Ising model on the bcc lattice, with J₁, J₃, J₄, J₅, J₆ and h

The infinite bcc lattice consists of the integer points (x, y, z) with all three coordinates even or all odd, with metric R² = x² + y² + z². Each site has a spin σ = ±1, and H = Σ J σᵢσⱼ − Σ h σᵢ, counting each pair once, with couplings labelled by symmetry class.

class | R² | example | pairs per site
1 | 3 | (0,0,0) to (1,1,1) | 4
3 | 8 | (0,0,0) to (2,2,0) | 6
4 | 11 | (0,0,0) to (3,1,1) | 12
5 | 12 | (0,0,0) to (2,2,2) | 4
6 | 16 | (0,0,0) to (4,0,0) | 3

Bound the ground-state energy per site, E₀, for (J₁, J₃, J₄, J₅, J₆, h) = (−8, 5, 2, 4, −4, 19), (4, 1, 1, 1, −1, 39), (12, 3, −1, −3, −1, 44) and (6, 5, 3, −3, −4, 135).

With spatial averages M = ⟨σ⟩ and C = ⟨σᵢσⱼ⟩, the energy per site is E = 4J₁C₁ + 6J₃C₃ + 12J₄C₄ + 4J₅C₅ + 3J₆C₆ − hM. An inequality that holds in every state of a small cluster can be averaged over all the cluster's symmetry images. That makes it a linear constraint on these moments in any configuration, periodic or not. Below, a, b, c, … are the values on a cluster's sites, in order, and brackets give the classes of their pairs. Each step adds a constraint that the last optimum violates, and minimizes E again. The steps were picked from a wider search, with the final certificate known.

For (−8, 5, 2, 4, −4, 19), E = −19M − 32C₁ + 30C₃ + 24C₄ + 16C₅ − 12C₆. Term by term, E ≥ −133 at the moments (M, C₁, C₃, C₄, C₅, C₆) = (1, 1, −1, −1, −1, 1).
On the pair a (0,0,0), b (2,2,2) [in class 5], L₁ = ⟨(1−a)(1−b)⟩ = 1 − 2M + C₅ ≥ 0. It was −2 at the last optimum; now linear programming gives E ≥ −114 at (0, 1, −1, −1, −1, 1).
On the triangle a (0,0,0), b (4,0,0), c (1,1,1) [ac in class 1; bc in 4; ab in 6], ⟨(b+c−a)²⟩ = 3 − 2C₁ + 2C₄ − 2C₆ ≥ 1, as the sum is odd, so L₂ = 1 − C₁ + C₄ − C₆ ≥ 0. It was −2; now E ≥ −90 at (0, 1, −1, −1, −1, −1).
On (2,0,0), (0,2,0), (0,0,2) [all pairs in class 3], (a+b+c)² ≥ 1 gives L₃ = 1 + 3C₃ ≥ 0. It was −2; now E ≥ −70 at (0, 1, −1/3, −1, −1, −1).
On (0,0,0), (1,1,1), (2,2,2) [ab, bc in 1; ac in 5], (a−b+c)² ≥ 1 gives L₄ = 1 − 2C₁ + C₅ ≥ 0. It was −2; now E ≥ −57 at (1, 1, −1/3, −1, 1, −1).
On (0,0,0), (3,1,1) [in class 4], L₅ = ⟨(1−a)(1−b)⟩ = 1 − 2M + C₄ ≥ 0. It was −2; now E ≥ −50 at (0, 0, −1/3, −1, −1, 0).
On (1,3,−1), (0,0,0), (3,1,1) [ab, bc in 4; ac in 5], (a+b+c)² ≥ 1 gives L₆ = 1 + 2C₄ + C₅ ≥ 0. It was −2; now E ≥ −133/3 at (1/3, 1/3, −1/3, −1/3, −1/3, 1/3).
On the regular tetrahedron a (0,0,0), b (2,2,0), c (2,0,2), d (0,2,2) [all pairs in class 3], ⟨(a+b+c+d−1)²⟩ = 5 − 8M + 12C₃ ≥ 1, so L₇ = 1 − 2M + 3C₃ ≥ 0. It was −2/3; now E ≥ −38 at (0, 1, −1/3, −1, 1, −1).
The certificate is E + 38 = 12L₂ + (1/2)L₃ + 10L₄ + 6L₆ + (19/2)L₇, in which no term is negative. From above, a search of periodic cells suggests σ = −1 only where z ≡ 0, 1 mod 4 (4-site cell, B11 order). Per cell 8 of 16, 16 of 24, 24 of 48, 16 of 16 and 0 of 12 pairs are antiparallel, and the moments are (0, 0, −1/3, 0, −1, 1), so E₀ = −38.
Relative to the ordering energy (a uniformly random configuration’s energy minus this one’s), 38, the gap went 250%, 200%, 137%, 84%, 50%, 32%, 17%, 0, and dropping one constraint reopens it to 63% (L₂), 2.6% (L₃), 53% (L₄), 32% (L₆) or 17% (L₇). The simpler choice of σ = −1 only where x − z ≡ 0 mod 3 (3-site cell) has moments (1/3, 1/3, −1/9, −1/9, 1/3, 1/9), so the certificate's nonzero terms are L₂ = 4/9, L₃ = 2/3, L₄ = 2/3 and L₆ = 10/9, and it lies 12·(4/9) + (1/2)·(2/3) + 10·(2/3) + 6·(10/9) = 19 above the lower bound.

For (4, 1, 1, 1, −1, 39), E = −39M + 16C₁ + 6C₃ + 12C₄ + 4C₅ − 3C₆. With L₁ to L₇, E ≥ −40 at (1, −1, 1/3, 1, 1, 1).
On (0,0,0), (1,1,1) [in class 1], L₈ = ⟨(1−a)(1−b)⟩ = 1 − 2M + C₁ ≥ 0. It was −2; now E ≥ −29 at (0, −1, −1/3, −1, 1, 1).
On the tetrahedron a (2,0,0), b (0,2,0), c (−1,−1,1), d (1,1,3) [ab in 3; ac, ad, bc, bd in 4; cd in 5], ⟨(a+b+c+d−1)²⟩ = 5 − 8M + 2C₃ + 8C₄ + 2C₅ ≥ 1, so L₉ = 2 − 4M + C₃ + 4C₄ + C₅ ≥ 0. It was −4/3; now E ≥ −79/3 at (0, −1, −1/3, −1/3, −1/3, 1).
On the sites of L₂, (a−b+c)² ≥ 1 gives L₁₀ = 1 + C₁ − C₄ − C₆ ≥ 0. It was −2/3; now E ≥ −73/3 at (0, −1, −1/3, −1/3, −1/3, 1/3).
On the tetrahedron a (1,1,−1), b (0,2,0), c (−1,−1,1), d (2,0,2) [ab in 1; ad, bc, cd in 4; ac, bd in 5], ⟨(a+b+c+d−1)²⟩ = 5 − 8M + 2C₁ + 6C₄ + 4C₅ ≥ 1, so L₁₁ = 2 − 4M + C₁ + 3C₄ + 2C₅ ≥ 0. It was −2/3; now E ≥ −121/5 at (0, −1, −1/3, −7/15, 1/5, 7/15).
On a (1,1,−1), b (0,0,0), c (2,2,0), d (1,−1,1), e (−1,1,1), f (2,0,2), g (0,2,2) [ab, ac, bd, be, df, eg in 1; ad, ae, bc, bf, bg, cf, cg, de, fg in 3; af, ag, cd, ce, dg, ef in 4], ⟨(a+b+c+d+e+f+g−2)²⟩ = 11 − 28M + 12C₁ + 18C₃ + 12C₄ ≥ 1, so L₁₂ = 5 − 14M + 6C₁ + 9C₃ + 6C₄ ≥ 0. It was −34/5; now E ≥ −87/4 at (1/4, −1/2, 1/2, −1/2, 1/2, 1).
The certificate is E + 87/4 = (41/4)L₈ + (21/8)L₉ + (45/16)L₁₀ + (11/16)L₁₁ + (3/8)L₁₂ + (3/16)(1 − C₆). Take σ = −1 only at (0,0,0), (0,2,0), (0,2,2), with periods (2,0,0), (0,4,0), (0,0,4) (8-site cell). Per cell 24 of 32, 12 of 48, 72 of 96, 8 of 32 and 0 of 24 pairs are antiparallel, which matches the optimum, so E₀ = −87/4.
Relative to the ordering energy, 87/4, the gap went 84%, 33%, 21%, 12%, 11%, 0, and dropping one constraint reopens it to 38% (L₈), 2.7% (L₉), 1.6% (L₁₀), 3.5% (L₁₁) or 11% (L₁₂). As C₃ = 1/2 − (1/2)L₈ − (5/4)L₉ − (13/8)L₁₀ + (5/8)L₁₁ + (1/4)L₁₂ + (13/8)(1 − C₆), any configuration within ε of E₀ has 1/2 − (26/45)ε ≤ C₃ ≤ 1/2 + (26/3)ε.

For (12, 3, −1, −3, −1, 44), E = −44M + 48C₁ + 18C₃ − 12C₄ − 12C₅ − 3C₆. With L₁ to L₁₂, E ≥ −75 at (0, −1, −1/3, 1, 1, −1).
On (0,0,0), (2,2,0), (1,1,1) [ac, bc in 1; ab in 3], (a+b+c)² ≥ 1 gives L₁₃ = 1 + 2C₁ + C₃ ≥ 0. It was −4/3; now E ≥ −409/7 at (2/7, −3/7, −1/7, 1, 1, −3/7).
On (−2,0,0), (1,1,1), (0,2,2) [bc in 1; ab in 4; ac in 5], (b+c−a)² ≥ 1 gives L₁₄ = 1 + C₁ − C₄ − C₅ ≥ 0. It was −10/7; now E ≥ −300/7 at (2/7, −3/7, −1/7, 10/21, 2/21, 2/21).
On a (0,0,−2), b (−1,−1,−1), c (0,−2,0), d (−2,0,0), e (2,0,0), f (0,2,0), g (1,1,1), k (0,0,2) [ab, bc, bd, eg, fg, gk in 1; ac, ad, ae, af, cd, ce, ck, df, dk, ef, ek, fk in 3; ag, be, bf, bk, cg, dg in 4; bg in 5; ak, cf, de in 6], ⟨(e+f+3g+k−a−2b−c−d)²⟩ = 19 + 30C₁ − 30C₄ − 12C₅ − 6C₆ ≥ 1, so L₁₅ = 3 + 5C₁ − 5C₄ − 2C₅ − C₆ ≥ 0. It was −38/21; now E ≥ −483/13 at (3/13, −7/13, 1/13, 5/39, 1/3, −1).
On the tetrahedron a (−1,1,−1), b (0,0,0), c (2,2,0), d (1,1,1) [ab, bd, cd in 1; ad, bc in 3; ac in 4], ⟨(a+b+c+d−1)²⟩ = 5 − 8M + 6C₁ + 4C₃ + 2C₄ ≥ 1, so L₁₆ = 2 − 4M + 3C₁ + 2C₃ + C₄ ≥ 0. It was −10/39; now E ≥ −36 at (3/8, −1/4, −1/12, 5/12, 1/3, −1).
On (−2,0,0), (2,0,0), (0,2,2) [ac, bc in 5; ab in 6], (a+b−c)² ≥ 1 gives L₁₇ = 1 − 2C₅ + C₆ ≥ 0. It was −2/3; now E ≥ −35 at (3/8, −1/4, −1/12, 5/12, 1/6, −2/3).
The certificate is E + 35 = 6L₈ + L₁₂ + (9/2)L₁₅ + (9/2)L₁₆ + (3/2)L₁₇. Take σ = −1 only at (0,0,0), (0,2,0), (0,0,2), with periods (2,2,2), (2,−2,2), (−2,2,2) (8-site cell). Per cell 24 of 32, 12 of 48, 72 of 96, 0 of 32 and 0 of 24 pairs are antiparallel, and the moments are (1/4, −1/2, 1/2, −1/2, 1, 1), so E₀ = −35.
Relative to the ordering energy, 35, the gap went 114%, 67%, 22%, 6.2%, 2.9%, 0, and dropping one constraint reopens it to 8.2% (L₈), 5.7% (L₁₂), 20% (L₁₅), 4.0% (L₁₆) or 2.9% (L₁₇). The simpler choice of σ = −1 only where x ≡ 0 mod 2 (2-site cell, B2 order) has moments (0, −1, 1, −1, 1, 1), so the certificate's nonzero term is L₁₂ = 2, and it lies 2 above the lower bound.

For (6, 5, 3, −3, −4, 135), E = −135M + 24C₁ + 30C₃ + 36C₄ − 12C₅ − 12C₆. With L₁ to L₁₇, E ≥ −727/8 at (5/8, 1/4, 1/12, 1/4, 1, 1).
On (0,0,0), (2,2,0) [in class 3], L₁₈ = ⟨(1−a)(1−b)⟩ = 1 − 2M + C₃ ≥ 0. It was −1/6; now E ≥ −618/7 at (4/7, 1/7, 1/7, 1/7, 1, 1).
On a (2,0,0), b (0,2,0), c (−1,−1,1), d (1,1,1), e (0,0,2) [ad, bd, ce, de in 1; ab, ae, be, cd in 3; ac, bc in 4], ⟨(a+b+c+d+e−2)²⟩ = 9 − 20M + 8C₁ + 8C₃ + 4C₄ ≥ 1, so L₁₉ = 2 − 5M + 2C₁ + 2C₃ + C₄ ≥ 0. It was −1/7; now E ≥ −87 at (3/5, 1/5, 1/5, 1/5, 1, 1).
On a (2,0,0), b (0,2,0), c (3,1,1), d (1,3,1), e (0,0,2), f (1,1,3) [ac, bd, ef in 1; ab, ae, be, cd, cf, df in 3; ad, af, bc, bf, ce, de in 4], ⟨(a+b+c+d+e+f−3)²⟩ = 15 − 36M + 6C₁ + 12C₃ + 12C₄ ≥ 1, so L₂₀ = 7 − 18M + 3C₁ + 6C₃ + 6C₄ ≥ 0. It was −4/5; now E ≥ −84 at (2/3, 1/3, 1/3, 1/3, 1, 1).
On the sites of L₁₂, ⟨(a+b+c+d+e+f+g−4)²⟩ = 23 − 56M + 12C₁ + 18C₃ + 12C₄ ≥ 1, so L₂₁ = 11 − 28M + 6C₁ + 9C₃ + 6C₄ ≥ 0. It was −2/3; now E ≥ −573/7 at (5/7, 3/7, 3/7, 3/7, 1, 1).
On a (1,1,−1), b (0,0,0), c (2,0,0), d (0,2,0), e (1,−1,1), f (1,1,1), g (3,1,1), k (0,0,2), l (2,2,2) [ab, ac, ad, be, bf, ce, cf, cg, df, ek, fk, fl, gl in 1; af, bc, bd, bk, ef, fg in a further class 2, with R² = 4; ae, ag, cd, ck, cl, dk, dl, eg, kl in 3; ak, al, bg, de, dg, el, gk in 4; bl in 5], ⟨(a−b+c+d+e+f+g+k+2l−5)²⟩ = 37 − 80M + 18C₁ + 24C₃ + 14C₄ − 4C₅ ≥ 1, so L₂₂ = 18 − 40M + 9C₁ + 12C₃ + 7C₄ − 2C₅ ≥ 0. It was −4/7; now E ≥ −163/2 at (1/2, 0, 1/3, 0, 1, 1).
The certificate is E + 163/2 = 20L₅ + (27/40)L₁₅ + (5/2)L₂₁ + (5/8)L₂₂ + (47/5)(1 − C₅) + (453/40)(1 − C₆). Take σ = −1 only at (0,0,0), with periods (0,2,0), (2,0,2), (2,0,−2) (4-site cell). Per cell 8 of 16, 8 of 24, 24 of 48, 0 of 16 and 0 of 12 pairs are antiparallel, which matches the optimum, so E₀ = −163/2.
Relative to the ordering energy, 163/2, the gap went 12%, 8.3%, 6.7%, 3.1%, 0.44%, 0, and dropping one constraint reopens it to 0.44% (L₂₂). Dropping just L₅, L₁₅ or L₂₁ costs nothing. As C₄ = L₅ + (3/20)L₁₅ + L₂₁ − (3/4)L₂₂ + (6/5)(1 − C₅) − (3/20)(1 − C₆), any configuration within ε of E₀ has −(6/5)ε ≤ C₄ ≤ (2/5)ε.

The searches whose results were kept took 1 s.